Quenched free energy of a disordered mixture of dimers and trimers on a chain

Rods of two and three sites cover part of an infinite chain without overlapping. A step adds a site, with weight u if a dimer starts there, v if a trimer does, or w if it is empty. Steps are independently of type A with (u, v) = (1, 5) or B with (u, v) = (5, 1), with probabilities 3/4 and 1/4, and w = 1 throughout. Bound γ = lim ⟨ln Z⟩/N = −βf per step.

Bounds are rounded outwards (lower ones down, upper ones up), and the gaps between them come from the printed numbers.

The state is how many further sites are already covered, 0, 1 or 2. From the old state (row) to the new (column), the transfer matrices are A = [1 1 5; 1 0 0; 0 1 0] and B = [1 5 1; 1 0 0; 0 1 0].

By Jensen, averaging Z itself bounds γ from above: (3/4)A + (1/4)B = [1 2 4; 1 0 0; 0 1 0] has the characteristic polynomial λ³ − λ² − 2λ − 4 and top eigenvalue 2.4675, so γ ≤ 0.9033. Multiplying each type's matrix by some c > 0 only adds ⟨ln c⟩ to γ, but can improve this annealed bound (Morita). Annealing shifts the types' frequencies to 0.711 and 0.289, and c = (6, 5) counters that. It gives [23 43 95; 23 0 0; 0 23 0]/4, with eigenvalue 14.0912, and subtracting (3/4) ln 6 + (1/4) ln 5 leaves γ ≤ 0.8994. Such weights on runs of 2, 3 and 4 steps give 0.89933, 0.899221 and 0.899199. From below, ln Z is convex in the entries' logarithms, so each entry may be replaced by its geometric mean: [1 1.495 3.344; 1 0 0; 0 1 0] has eigenvalue 2.2903, and γ ≥ 0.8286.

End the product of matrices with the column e = (3, 1, 1), which doesn't change γ. A step M after the k steps W multiplies Z by a weighted mean of the ratios of WMe's components to We's, whatever came earlier. So the mean logarithms of the least and greatest ratio bound γ.
k = 0: Ae = (9, 3, 1): 1 to 3; Be = (9, 3, 1): 1 to 3. So ln 1 ≤ γ ≤ ln 3, or 0.000 ≤ γ ≤ 1.099.
k = 1: AAe = (17, 9, 3): 17/9 to 3; ABe = (17, 9, 3): 17/9 to 3; BAe = (25, 9, 3): 25/9 to 3; BBe = (25, 9, 3): 25/9 to 3. So (3/4) ln(17/9) + (1/4) ln(25/9) ≤ γ ≤ ln 3, or 0.732 ≤ γ ≤ 1.099.
k = 2: AAAe = (41, 17, 9): 17/9 to 3; AABe = (41, 17, 9): 17/9 to 3; ABAe = (49, 25, 9): 25/9 to 3; ABBe = (49, 25, 9): 25/9 to 3; BAAe = (65, 17, 9): 17/9 to 3; BABe = (65, 17, 9): 17/9 to 3; BBAe = (73, 25, 9): 25/9 to 3; BBBe = (73, 25, 9): 25/9 to 3. So 0.732 ≤ γ ≤ 1.099.
k = 3: AAAAe = (103, 41, 17): 17/9 to 103/41; AAABe = (103, 41, 17): 17/9 to 103/41; AABAe = (119, 49, 25): 25/9 to 119/41; AABBe = (119, 49, 25): 25/9 to 119/41; ABAAe = (127, 65, 17): 17/9 to 13/5; ABABe = (127, 65, 17): 17/9 to 13/5; ABBAe = (143, 73, 25): 25/9 to 73/25; ABBBe = (143, 73, 25): 25/9 to 73/25; BAAAe = (135, 41, 17): 17/9 to 41/17; BAABe = (135, 41, 17): 17/9 to 41/17; BABAe = (183, 49, 25): 25/9 to 49/17; BABBe = (183, 49, 25): 25/9 to 49/17; BBAAe = (159, 65, 17): 17/9 to 13/5; BBABe = (159, 65, 17): 17/9 to 13/5; BBBAe = (207, 73, 25): 25/9 to 73/25; BBBBe = (207, 73, 25): 25/9 to 73/25. So 0.732 ≤ γ ≤ 0.959.

Gaps are relative to the plain annealed bound's excess over the last row's midpoint, 0.0041.
k | sequences | γ ≥ | γ ≤ | gap | time
3 | 16 | 0.732 | 0.959 | 5537% | <0.01 s
4 | 32 | 0.867 | 0.959 | 2244% | <0.01 s
5 | 64 | 0.867 | 0.937 | 1707% | <0.01 s
6 | 128 | 0.869 | 0.913 | 1073% | <0.01 s
7 | 256 | 0.892 | 0.912 | 488% | <0.01 s
8 | 512 | 0.892 | 0.906 | 341% | <0.01 s
10 | 2,048 | 0.8978 | 0.9018 | 98% | 0.01 s
12 | 8,192 | 0.8982 | 0.8998 | 39% | 0.05 s
14 | 32,768 | 0.89894 | 0.89942 | 12% | 0.2 s
16 | 131,072 | 0.89913 | 0.89929 | 3.9% | 0.9 s
18 | 524,288 | 0.899161 | 0.899215 | 1.3% | 3 s

The periodic chain AABA = [23 10 40; 12 3 10; 6 2 5] grows at 0.8966 per step, below γ. Long pure stretches, with eigenvalues 2.34025 and 2.86620, give 0.9009, above γ.